A Schur complement for hard-core bosons on a strip of three triangles

The bonds ⟨ij⟩ are 1–2, 1–3, 2–3, 2–4, 3–4, 3–5, 4–5. N bosons, at most one to a site, have H = Σ [V nᵢnⱼ − t(bᵢ†bⱼ + bⱼ†bᵢ)]. Enclose the lowest eigenvalue E₀ for
  (a) N = 2; t = 1; V = −2
  (b) N = 2; t = 2; V = −1
  (c) N = 2; t = 1 on 2–4 and 3 elsewhere; V = −2 on 1–2, 4–5, 1 on 1–3, 3–5 and 2 elsewhere

Bounds, including intermediate ones, are rounded outwards (lower ones down, upper ones up). Percentages come from the rounded numbers as printed.

(a) No off-diagonal element is positive, so by Perron–Frobenius some ground state is nonnegative and has every symmetry. Up to the site permutation (1 5)(2 4), the amplitudes (with their weights) are ψ₁ on 11000 (2), ψ₂ on 10100 (2), ψ₃ on 10010 (2), ψ₄ on 10001 (1), ψ₅ on 01100 (2), ψ₆ on 01010 (1). The weight w counts the configurations that share an amplitude. H is symmetric for the squared norm Σ wψ², and ⟨H⟩ = Σ wψ(Hψ)/Σ wψ². On the amplitudes, H acts as
  (Hψ)₁ = −2ψ₁ − ψ₂ − ψ₃ − ψ₅
  (Hψ)₂ = −ψ₁ − 2ψ₂ − ψ₃ − ψ₄ − ψ₅
  (Hψ)₃ = −ψ₁ − ψ₂ − ψ₄ − ψ₅ − ψ₆
  (Hψ)₄ = −2ψ₂ − 2ψ₃
  (Hψ)₅ = −ψ₁ − ψ₂ − ψ₃ − 3ψ₅ − ψ₆
  (Hψ)₆ = −2ψ₃ − 2ψ₅ − 2ψ₆

Single out ψ₅, which has the lowest diagonal entry. Call its index a, and write Hₐₖ for the coefficient of ψₖ in (Hψ)ₐ. The block Q of the other amplitudes has no positive off-diagonal element. So for any positive vector u, it exceeds the diagonal matrix of the ratios dₖ = (Qu)ₖ/uₖ by a sum of squares. Eliminating those amplitudes then proves H ≥ E, if E is below every dₖ and Σₖ HₐₖHₖₐ/(dₖ − E) ≤ Hₐₐ − E. With u = (1, …, 1) the ratios are −4, −5, −4, −4, −4, and E = −6 passes:
  1/(−4 + 6) + 1/(−5 + 6) + 1/(−4 + 6) + 2/(−4 + 6) ≤ 3.0000 ≤ −3 + 6 = 3.

With u = (24, 28, 25, 19, 34) the ratios are −101/24, −31/7, −21/5, −106/19, −59/17, and E = −5.82 passes:
  1/(−101/24 + 5.82) + 1/(−31/7 + 5.82) + 1/(−21/5 + 5.82) + 2/(−59/17 + 5.82) ≤ 2.8078 ≤ −3 + 5.82 = 2.82.

For an upper bound, ψ = (5, 6, 5, 4, 8, 7) has Hψ = (−29, −34, −30, −22, −47, −40) and ⟨H⟩ = (−290 − 408 − 300 − 88 − 752 − 280)/(50 + 72 + 50 + 16 + 128 + 49) = −2118/365 ≤ −5.8027. Second-order perturbation theory, Hₐₐ − Σₖ HₐₖHₖₐ/(Hₖₖ − Hₐₐ), gives −3 − 1 − 1 − 1/3 − 2 ≈ −7.333, provably too low.

Hence −5.82 ≤ E₀ ≤ −5.8027, a gap of 0.45% of the trial energy's depth below the best unsymmetrized configuration (at −2). Numerically (uncertified) E₀ ≈ −5.8056, so the lower bound has 83% of the slack.

(b) Now
  (Hψ)₁ = −ψ₁ − 2ψ₂ − 2ψ₃ − 2ψ₅
  (Hψ)₂ = −2ψ₁ − ψ₂ − 2ψ₃ − 2ψ₄ − 2ψ₅
  (Hψ)₃ = −2ψ₁ − 2ψ₂ − 2ψ₄ − 2ψ₅ − 2ψ₆
  (Hψ)₄ = −4ψ₂ − 4ψ₃
  (Hψ)₅ = −2ψ₁ − 2ψ₂ − 2ψ₃ − 3ψ₅ − 2ψ₆
  (Hψ)₆ = −4ψ₃ − 4ψ₅ − ψ₆

Single out ψ₅. With u = (1, …, 1) the ratios are −5, −7, −8, −8, −5, and E = −9.62 passes:
  4/(−5 + 9.62) + 4/(−7 + 9.62) + 4/(−8 + 9.62) + 8/(−5 + 9.62) ≤ 6.5933 ≤ −3 + 9.62 = 6.62.

With u = (6, 7, 8, 7, 8) the ratios are −6, −7, −7, −60/7, −5, and E = −9.38 passes:
  4/(−6 + 9.38) + 4/(−7 + 9.38) + 4/(−7 + 9.38) + 8/(−5 + 9.38) ≤ 6.3713 ≤ −3 + 9.38 = 6.38.

For an upper bound, ψ = (5, 6, 7, 6, 8, 7) has Hψ = (−47, −58, −64, −52, −74, −67) and ⟨H⟩ = (−470 − 696 − 896 − 312 − 1184 − 469)/(50 + 72 + 98 + 36 + 128 + 49) = −4027/433 ≤ −9.3002. Second-order perturbation theory gives −3 − 2 − 2 − 4/3 − 4 ≈ −12.333, provably too low.

Hence −9.38 ≤ E₀ ≤ −9.3002, a gap of 0.96% of the trial energy's depth below the best unsymmetrized configuration (at −1). Numerically E₀ ≈ −9.3068, so the lower bound has 92% of the slack.

(c) Now
  (Hψ)₁ = −2ψ₁ − 3ψ₂ − ψ₃ − 3ψ₅
  (Hψ)₂ = −3ψ₁ + ψ₂ − 3ψ₃ − 3ψ₄ − 3ψ₅
  (Hψ)₃ = −ψ₁ − 3ψ₂ − 3ψ₄ − 3ψ₅ − 3ψ₆
  (Hψ)₄ = −6ψ₂ − 6ψ₃
  (Hψ)₅ = −3ψ₁ − 3ψ₂ − 3ψ₃ + ψ₅ − 3ψ₆
  (Hψ)₆ = −6ψ₃ − 6ψ₅ + 2ψ₆

Single out ψ₁. With u = (6, 7, 7, 6, 6) the ratios are −9, −75/7, −78/7, −17/2, −11, and E = −11.24 passes:
  9/(−9 + 11.24) + 1/(−75/7 + 11.24) + 9/(−17/2 + 11.24) ≤ 9.2048 ≤ −2 + 11.24 = 9.24.

For an upper bound, ψ = (4, 5, 6, 6, 5, 5) has Hψ = (−44, −58, −67, −66, −55, −56) and ⟨H⟩ = (−352 − 580 − 804 − 396 − 550 − 280)/(32 + 50 + 72 + 36 + 50 + 25) = −2962/265 ≤ −11.1773. Second-order perturbation theory gives −2 − 3 − 1/2 − 3 = −8.5, provably too high.

Hence −11.24 ≤ E₀ ≤ −11.1773, a gap of 0.68% of the trial energy's depth below the best unsymmetrized configuration (at −2). Numerically E₀ ≈ −11.1803, so the lower bound has 95% of the slack.